Density-matrix conditions for a seven-site cluster with eight bonds in the Hubbard model

The seven sites have one orbital each, and the eight bonds are 1–2–3–4–5–6, 1–4, 2–5 and 4–7. The Hamiltonian is H = −t Σ hᵢⱼ + U Σ nᵢ↑nᵢ↓, where hᵢⱼ = Σσ (c†ᵢσ cⱼσ + h.c.) hops along a bond. Here t = 1 and U = 12, so energies are in units of t.

We bound E₀, the lowest energy of this finite lattice model with seven electrons and any spin, by minimizing ⟨H⟩ under conditions that every two-electron density matrix obeys. The dual solutions are verified in interval arithmetic.

Bounds are rounded outwards (lower ones down, upper ones up, after a tiny safety margin that can shift even round values). Gaps, gains and their percentages come from the printed numbers.

The one-electron levels are ±2.623, ±0.844, ±0.639 and 0, so seven free electrons leave an open shell, with one in the orbital at 0. The best determinant found gives E₀ ≤ −1.303 and a Lanczos vector of spin 1/2 over 1225 determinants gives E₀ ≤ −1.655, a correlation energy of 0.352.

Averaged over spin rotations and the symmetry (1↔3), the one- and two-electron density matrices have 437 distinct entries, which fix ⟨H⟩ and are tied by ⟨Σnᵢ⟩ = 7 and ⟨c†c(Σnᵢ − 7)⟩ = 0. Condition D asks for ⟨A†A⟩ ≥ 0 for every combination A of products cc, which gives blocks of 28 singlet and 21 triplet pairs. Alone, it lets all 21 electron pairs take the ground state of two electrons with the one-body terms divided by 6. That energy is at least −0.7109 for a singlet and −0.5779 for a triplet, so E₀ ≥ 21×(−0.7109) = −14.9289. This puts 5.82 electrons in one orbital.

Q does the same for c†c†, and G for c†c less a constant, with 49 charge and 49 spin operators. T1 and T2 ask for ⟨A†A + AA†⟩ ≥ 0 with A made of ccc or of c†cc, in which three-electron terms cancel; T2 has 343 spin-½ and 147 spin-3/2 operators. Symmetry splits the blocks further.

conditions | largest block | seconds | E₀ ≥ | gap/correlation energy
DQ | 22 | 0.1 | −3.319 | 473%
DG | 37 | 0.3 | −1.997 | 97%
DQG | 37 | 0.4 | −1.981 | 93%
DQG + T1 | 76 | 0.9 | −1.825 | 48%
DQG + T2 terms within a bond | 42 | 0.5 | −1.977 | 91%
DQG + T2 terms on any two sites | 99 | 0.8 | −1.715 | 17%
DQG + T1 + T2 | 234 | 5.9 | −1.684 | 8.2%
DQG at Sᶻ = ½, without the spin average | 73 | 2.4 | −1.925 | 77%

The optima found violate the missing conditions by these lowest eigenvalues, for A with a unit vector of coefficients over distinct products of spin orbitals.

optimum | Q (singlet, triplet) | G (charge, spin) | T1 (spin ½, 3/2) | T2 (spin ½, 3/2)
D | −2.2, −2.2 | −4.1, −15 | −2.4, −2.4 | −15, −15
DQ | imposed | −0.88, −0.85 | −0.26, −0.28 | −0.94, −0.95
DG | −0.029, −0.0039 | imposed | −0.12, −0.056 | −0.15, −0.11
DQG | imposed | imposed | −0.11, −0.045 | −0.16, −0.10
DQG + T1 | imposed | imposed | imposed | −0.052, −0.060

A most violated T2 operator at the DQG optimum has 3%, 89% and 8% of its weight on one, two and three sites. Of the 0.297 that T1 and T2 gain together, T1 alone brings 53% and T2 within bonds 1%. Taking one block out of DQG lowers its unrounded bound by 0.252 for G's spin block, 0.083 for G's charge block, 0.015 for D's singlets and 0.015 for Q's singlets, and by under 0.001 for D's triplets or Q's triplets. Some of the uncertified optimal moments compare with the symmetry-averaged trial state's as follows.

moment | DQ | DQG | all five | trial state
⟨n₁↑n₁↓⟩ | 0.018 | 0.016 | 0.016 | 0.016
⟨n₂↑n₂↓⟩ | 0.025 | 0.022 | 0.023 | 0.022
⟨n₄↑n₄↓⟩ | 0.026 | 0.029 | 0.029 | 0.028
⟨n₅↑n₅↓⟩ | 0.023 | 0.024 | 0.024 | 0.023
⟨n₆↑n₆↓⟩ | 0.017 | 0.013 | 0.012 | 0.012
⟨h₁₂⟩ | 0.723 | 0.449 | 0.427 | 0.421
⟨h₁₄⟩ | 0.414 | 0.400 | 0.369 | 0.364
⟨h₂₅⟩ | 0.365 | 0.391 | 0.329 | 0.308
⟨h₄₅⟩ | 0.330 | 0.372 | 0.314 | 0.291
⟨h₄₇⟩ | 0.993 | 0.522 | 0.454 | 0.435
⟨S₁·S₂⟩ | −0.939 | −0.416 | −0.424 | −0.433
⟨S₁·S₄⟩ | −0.408 | −0.321 | −0.327 | −0.344
⟨S₂·S₅⟩ | −0.225 | −0.263 | −0.248 | −0.244
⟨S₄·S₅⟩ | −0.180 | −0.234 | −0.223 | −0.216
natural occupation 3 | 1.513 | 1.207 | 1.177 | 1.164
natural occupation 4 | 1.000 | 1.000 | 1.000 | 1.000
natural occupation 5 | 0.487 | 0.793 | 0.823 | 0.836

As U varies, the first three rungs give these lower bounds.

U | best determinant | trial spin | E₀ ≤ | DQ | DG | DQG | last gap/correlation energy
−4 | −16.120 | 1/2 | −16.835 | −84.001 | −18.189 | −18.153 | 184%
1 | −6.600 | 1/2 | −6.740 | −7.033 | −6.779 | −6.773 | 24%
2 | −5.107 | 1/2 | −5.561 | −6.269 | −5.686 | −5.665 | 23%
4 | −3.361 | 1/2 | −3.933 | −5.241 | −4.217 | −4.177 | 43%
8 | −1.903 | 1/2 | −2.358 | −4.037 | −2.725 | −2.697 | 75%
16 | −0.987 | 1/2 | −1.267 | −2.832 | −1.572 | −1.564 | 106%